Magnetization steps of spins 1 on an 8-site fragment of the body-centred cubic lattice

All 8 sites have spin s = 1. H = Σ J Sᵢ·Sⱼ over 12 bonds:
J = 1 on 1–3, 1–4, 2–3, 2–4, 2–5, 2–6, 3–7, 4–7, 5–7, 5–8, 6–7, 6–8
Bound the lowest energy E(S) of each total spin. With M the total Sᶻ, which M are provably the ground state's in H − hM?

Bounds on E(S) are rounded outwards (lower ones down, upper ones up), and the largest ε is rounded up. Gaps, steps and percentages come from the printed numbers.

The polarized state has E(8) = 12×1 = 12. A magnon Σ uᵢS⁻ᵢ lowers this by ε if εuᵢ = Σⱼ J sⱼ(uᵢ − uⱼ). Here Σⱼ J sⱼ is 2 on {1,8}, 4 on {2,7} and 3 on {3,4,5,6}, which leads to ε(ε − 1)(ε − 3)²(ε − 4)²(ε² − 9ε + 16) = 0. The largest ε is the top root of ε² − 9ε + 16, just under 6.5616. With each spin split into 2s spins 1/2, magnons are bosons whose hard cores and SᶻSᶻ repulsion (J > 0) only raise the energy, so E(8 − k) ≥ 12 − 6.5616k, and ε is the saturation field.

For S = 6, split H − 5.6M into solvable pieces, whose minima add up to a lower bound. S(A) sums the spins on the sites A, and a ⊗ b → c gives the sizes of two spins and of their sum. M′ is a piece's own M:
  S₁·S₃ − 2M′ is least at 1 ⊗ 1 → 1: −1 − 2×1 = −3; likewise S₁·S₄, S₅·S₈ and S₆·S₈
  0.4 S(2,7)·S(3,4) − 1.2M′ is least at 2 ⊗ 2 → 2: 0.4×(−3) − 1.2×2 = −3.6; likewise S(2,7)·S(5,6)
  0.2 S(2,7)·S(3,4,5) − 0.8M′ is least at 2 ⊗ 3 → 3: 0.2×(−3) − 0.8×3 = −3; likewise S(2,7)·S(3,4,6), S(2,7)·S(3,5,6) and S(2,7)·S(4,5,6)
Bonds in several pieces get their full J: 0.4 + 3×0.2 = 1 on 2–3 (and bonds equivalent by symmetry). The pieces' fields total 2×2 = 4 on 1, 8; 2×1.2 + 4×0.8 = 5.6 on 2, 7; 2 + 1.2 + 3×0.8 = 5.6 on 3, 4, 5, 6. The field missing on single spins costs at most 2×1.6×1 = 3.2. The sum is −4×3 − 2×3.6 − 4×3 − 3.2 = −34.4, so at M = S, E(S) ≥ −34.4 + 5.6S.

A moment bound minimizes ⟨H⟩ requiring only ⟨O†O⟩ ≥ 0 for spin polynomials O of a given degree (at degree 3, scalars and vectors on connected sites), and that S² acts as S(S+1) in the moments used. From degree 2 it also uses two facts about a sector's lowest state: ⟨[H, Sᵢ·Sⱼ×Sₖ]⟩ = 0, and ⟨[O, [H, O]]⟩ ≥ 0 for O = Σ c Sᵢ·Sⱼ. At S = 6 the sizes are 8 (<0.1 s), 77 (<0.1 s) and 242 (0.2 s) moments. Certified bounds on E(S), with the pieces retuned for each S:
S | multiplets | magnons ≥ | pieces ≥ | degree 1 ≥ | degree 2 ≥ | degree 3 ≥ | trial ≤
7 | 7 | 5.438 | 5.142 | −4.327 | 5.410 | 5.438 | 5.439
6 | 28 | −1.124 | −0.800 | −9.457 | −0.192 | −0.137 | −0.133
5 | 76 | −7.685 | −6.000 | −13.736 | −4.827 | −4.743 | −4.731
4 | 154 | −14.247 | −10.000 | −17.221 | −8.536 | −8.426 | −8.404
3 | 238 | −20.808 | −13.000 | −19.961 | −11.393 | −11.279 | −11.254
2 | 280 | −27.370 | −15.000 | −21.991 | −13.489 | −13.400 | −13.382
1 | 232 | −33.932 | −16.000 | −23.333 | −14.865 | −14.820 | −14.810
0 | 91 | −40.493 | −16.000 | −24.001 | −15.542 | −15.536 | −15.535

Relative to the spectrum's width, about 12 + 15.535 = 27.535, the worst gaps to the trial energies are 91% for magnons (at S = 0), 6.3% for pieces (at S = 3), 35% for degree 1 (at S = 7), 0.50% for degree 2 (at S = 3) and 0.091% for degree 3 (at S = 3).

M = S is lowest wherever its trial energy − hS is below the lower bound − hS′ of every other spin S′. That proves these steps below saturation:
  M = 0 between h = 0 and −14.82 + 15.535 = 0.715
  M = 1 between h = −14.81 + 15.536 = 0.726 and −13.4 + 14.81 = 1.41
  M = 2 between h = −13.382 + 14.82 = 1.438 and −11.279 + 13.382 = 2.103
  M = 3 between h = −11.254 + 13.4 = 2.146 and −8.426 + 11.254 = 2.828
  M = 4 between h = −8.404 + 11.279 = 2.875 and −4.743 + 8.404 = 3.661
  M = 5 between h = −4.731 + 8.426 = 3.695 and −0.137 + 4.731 = 4.594
  M = 6 between h = −0.133 + 4.743 = 4.61 and 5.438 + 0.133 = 5.571
  M = 7 between h = 5.439 + 0.137 = 5.576 and 12 − 5.439 = 6.561
The widest of these, at 7/8 of the full M, spans 15% of the saturation field. The graph is bipartite, so Lieb–Mattis gives S = 0 at h = 0 without any numerics.